Is Seidl's plan optimal for four electrons with a softened Coulomb repulsion?

On a continuous line, the unit cells from x = 0 to 7 have constant densities ρ = A 0.2, B 0.45, C 0.95, D 0.7, E 0.85, F 0.5, G 0.35. Pairs at distance d repel with w = 1/√(d² + 9). V is the least mean repulsion of any plan, a joint distribution of the 4 positions with density ρ.

Bounds on V are rounded outwards (lower ones down, upper ones up), and percentages come from the printed numbers. Numbers after “at least” are rounded down, and those after “within” up, as is the constant κ.

With ∫xρ = 14.45 and ∫x²ρ ≈ 63.03, the mean d² of a pair is at most about (2/3)(63.03 − 208.8/4) = 7.22, which would need a fixed centre of mass. As w is falling and convex in d², V ≥ 1.489.

The running totals of ρ are 0.2, 0.65, 1.6, 2.3, 3.15, 3.65, 4. Seidl's plan puts particles where they reach t, t + 1, t + 2 and t + 3, for t uniform in (0, 1), moving linearly through
t | positions | repulsion, at the unrounded positions
0 | 0, 2.37, 3.57, 4.82 | 1.527
0.15 | 0.75, 2.53, 3.79, 5 | 1.587
0.2 | 1, 2.58, 3.86, 5.1 | 1.603
0.3 | 1.22, 2.68, 4, 5.3 | 1.604
0.6 | 1.89, 3, 4.35, 5.9 | 1.610
0.65 | 2, 3.07, 4.41, 6 | 1.611
1 | 2.37, 3.57, 4.82, 7 | 1.545
Integrating over t gives V ≤ 1.588547. The plan would be optimal if w were convex in d, but w is concave below d ≈ 2.12. The tangent at d = 3.82 stays under w down to 0, and using it on that stretch makes w convex and gives V ≥ 1.534529. The two differ because neighbours come within 1.08.

A plan on cell centres becomes a continuous one, with the same distances, when all particles slide together across their cells. This one gives V ≤ 1.5894:
probability | cells | d | repulsion, rounded
0.1 | ADDF | 3, 3, 5, 0, 2, 2 | 0.23570 + 0.23570 + 0.17150 + 0.33333 + 0.27735 + 0.27735 = 1.53093
0.1 | ADEE | 3, 4, 4, 1, 1, 0 | 0.23570 + 0.20000 + 0.20000 + 0.31623 + 0.31623 + 0.33333 = 1.60149
0.05 | BCEE | 1, 3, 3, 2, 2, 0 | 0.31623 + 0.23570 + 0.23570 + 0.27735 + 0.27735 + 0.33333 = 1.67566
0.2 | BCEF | 1, 3, 4, 2, 3, 1 | 0.31623 + 0.23570 + 0.20000 + 0.27735 + 0.23570 + 0.31623 = 1.58121
0.2 | BDDG | 2, 2, 5, 0, 3, 3 | 0.27735 + 0.27735 + 0.17150 + 0.33333 + 0.23570 + 0.23570 = 1.53093
0.2 | CCEF | 0, 2, 3, 2, 3, 1 | 0.33333 + 0.27735 + 0.23570 + 0.27735 + 0.23570 + 0.31623 = 1.67566
0.15 | CCEG | 0, 2, 4, 2, 4, 2 | 0.33333 + 0.27735 + 0.20000 + 0.27735 + 0.20000 + 0.27735 = 1.56538

For a lower bound, take any plan and round each coordinate up or down at random, independently and without bias, to a mesh of spacing h. That adds a variance of h²/6 on average, so if w″ ≤ κ the repulsion rises by at most κh²/6 for each pair, or κh² in all. Here w″ peaks at d² = 13.5, and κ = 0.0075 suffices. Whatever the plan, each cell's weight goes equally to its ends, giving node occupations m. So for any potential u on the nodes, the rounded plan costs at least the mesh bound, Σmu + min(repulsion − Σu), minimized over all their configurations. For h = 1, with an optimal u rounded:
x = 0, 1, 2, 3, 4, 5, 6, 7: m = 0.1, 0.325, 0.7, 0.825, 0.775, 0.675, 0.425, 0.175; u = 0, 0.1059, 0.2149, 0.2798, 0.2937, 0.2363, 0.1272, 0.0214
Rounded down, Σmu is 0.86060 and the minimum is 0.70707, with particles at 2, 2, 5 and 5.

Finer meshes, with upper bounds from sliding plans across cells of side h (the best of which stands for V in gap/V), give
h | nodes | mesh bound | κh², rounded up | V ≥ | V ≤ | gap/V | time
1 | 8 | 1.5676 | 0.0075 | 1.5601 | 1.5894 | 1.9% | 0.01 s
1/2 | 15 | 1.5761 | 0.0019 | 1.5742 | 1.5814 | 0.46% | 0.02 s
1/4 | 29 | 1.57823 | 0.00047 | 1.57776 | 1.57952 | 0.11% | 0.07 s
1/8 | 57 | 1.57877 | 0.00012 | 1.57865 | 1.57911 | 0.029% | 0.5 s
1/16 | 113 | 1.578918 | 0.000030 | 1.578888 | 1.579001 | 0.0072% | 5 s

In the finest mesh plan, particles can coincide, and the centre of mass has variance 0.060, against 0.24 in Seidl's. A particle's mean distance to its nearest neighbour, by its cell, is (uncertified)
cell | A | B | C | D | E | F | G
Seidl's plan | 1.97 | 1.32 | 1.21 | 1.18 | 1.30 | 1.39 | 1.88
mesh plan | 2.63 | 1.62 | 0.61 | 0.51 | 0.77 | 1.34 | 2.39

The best of these bounds are 1.578888 ≤ V ≤ 1.579001, so Seidl's plan is too high by at least 0.60%. Changing the range in w = 1/√(d² + s), and taking the better of the mesh h = 1/8 and the bounds from Seidl's plan:
s | V ≥ | V ≤ | Seidl's plan | which is
1 | 2.6746 | 2.6759 | 2.6759 | within 0.049%, but not proved optimal
4 | 2.02497 | 2.02595 | 2.03070 | too high by at least 0.23%
25 | 1.0738 | 1.0741 | 1.0799 | too high by at least 0.53%
81 | 0.64025 | 0.64030 | 0.64215 | too high by at least 0.28%